Lowest energy at 4 flux quanta per cell in a rectangular lattice with plane group pm

A spinless charge in the infinite plane has H = (−i∇ − A)² + V, with

V = 0.1 C₁ − 0.1 C₂ + 0.1 C₃
C₁ = cos y
C₂ = sin y
C₃ = cos x sin y

The coordinates are the phases bᵢ·r of the cell's reciprocal basis, so ∇² = ∂x² + 0.75∂y², with energies in units of ħ²b₁²/2m. Reciprocal vectors G = (h, j) have integer entries, and |G|² = h² + 0.75j². Lengths are in units of 1/b₁. The field B = curl A is uniform, and B times the cell's area is 2π × 4. Bound the bottom E₀ of the spectrum.

Bounds are rounded outwards (lower ones down, upper ones up) unless marked ≈, and the factors exp(−X/2) and √(1 − exp(−X)) below are rounded up. Percentages come from the printed numbers.

The cell's area is 4π²/√0.75, so B ≈ 0.551328895, and without V the Landau levels are (2n + 1)B. Term by term V ≥ −(0.1×1 + 0.1×1 + 0.1×1) = −0.3, and subdividing the cell proves V ≥ v = −0.224. Hence E₀ ≥ B + v ≥ 0.327. By the diamagnetic inequality, E₀ is also at least its value with no field, which plane waves put above −0.015. To mix the two, let K = (−i∇ − A)² ≥ B and write H = 0.9K + (0.1K + V). The bracket is at least the bottom of −0.1∇² + V, which plane waves put above −0.092. So E₀ ≥ 0.9B − 0.092 ≥ 0.404, better than either.

Let P project on the lowest Landau level. It turns a wave exp(iG·r) into exp(−X/2) times a unitary, with X = |G|²/2B. These are the waves of V and V²:

wave | G² | sum of coefficients' sizes ≤ | X | exp(−X/2) ≤
C₁ | 0.75 | 1 | 0.680 | 0.712
C₂ | 0.75 | 1 | 0.680 | 0.712
C₃ | 1.75 | 1 | 1.587 | 0.453
C₄ = cos x | 1 | 1 | 0.907 | 0.636
C₅ = cos 2y | 3 | 1 | 2.72 | 0.257
C₆ = sin 2y | 3 | 1 | 2.72 | 0.257
C₇ = cos 2x | 4 | 1 | 3.628 | 0.164
C₈ = cos x cos 2y | 4 | 1 | 3.628 | 0.164
C₉ = cos x sin 2y | 4 | 1 | 3.628 | 0.164
C₁₀ = cos 2x cos 2y | 7 | 1 | 6.35 | 0.042

So ‖PVP‖ ≤ 0.1×0.712 + 0.1×0.712 + 0.1×0.453 = 0.1877. Each wave leaks out of the level with amplitude √(1 − exp(−X)), so the squared coupling to higher levels is at most (0.1×0.703 + 0.1×0.703 + 0.1×0.892)² ≤ 0.0529. It's also at most ‖PV²P‖, and
V² = 0.0125 − 0.01 C₄ − 0.0025 C₅ − 0.01 C₆ + 0.0025 C₇ + 0.01 C₈ + 0.01 C₉ − 0.0025 C₁₀
makes that at most 0.0125 + 0.01×0.636 + 0.0025×0.257 + 0.01×0.257 + 0.0025×0.164 + 0.01×0.164 + 0.01×0.164 + 0.0025×0.042 ≤ 0.0259. The two blocks of H are at least B − 0.1877 ≥ 0.3636 and 3B + v ≥ 1.4299. The 2×2 matrix with that diagonal and squared coupling 0.0259 gives E₀ ≥ 0.339, which is no improvement. From above, the level's Gaussian state damps each wave by exp(−X). Centred at (1, 2/3)π, where C₁ ≈ −0.50, C₂ ≈ 0.87 and C₃ ≈ −0.87, it gives E₀ ≤ 0.465.

The unitaries for (1, 0) and (0, 1) commute up to exp(±2πi × 1/4), so they reduce to 4×4 clock and shift matrices, times phases exp(iθ₁) and exp(iθ₂). Now let P keep N levels. At each θ, Ritz's method gives an upper bound. Any E < (2N + 1)B + v is a lower one if no eigenvalue falls below it on subtracting [PV²P − (PVP)²]/[(2N + 1)B + v − E] (Schur). The best state's energy is stationary in θ, so a grid of half-spacing δ misses it by at most ½Σ|V(G)|(|h| + |j|)²δ² ≈ 0.271δ², an allowance that the lower bounds include.

N | (2N + 1)B + v | E₀ ≥ | E₀ ≤ | width/(B − E₀) | allowance for θ | time
1 | 1.43 | 0.4401 | 0.4458 | 5.2% | 5.7×10⁻⁵ | 0.3 s
2 | 2.53 | 0.4423 | 0.4442 | 1.7% | 6.4×10⁻⁶ | 0.7 s
4 | 4.74 | 0.442672 | 0.442745 | 0.067% | 6.4×10⁻⁶ | 0.9 s
8 | 9.15 | 0.4426788 | 0.4426853 | 0.0060% | 6.4×10⁻⁶ | 1.5 s

So 0.4426788 ≤ E₀ ≤ 0.4426853, and the lattice lowers the energy by between 0.1086435 and 0.1086501. The lowest level's upper bound alone finds 97% of the proved 0.1086435. At other fields:

flux quanta | B | E₀ | B − E₀
0 | 0 | [−0.015, −0.014] | [0.014, 0.015]
2 | 0.2757 | [0.196, 0.197] | [0.078, 0.080]
4 | 0.551328895 | [0.4426788, 0.4426853] | [0.1086435, 0.1086501]
8 | 1.1027 | [0.959, 0.960] | [0.142, 0.144]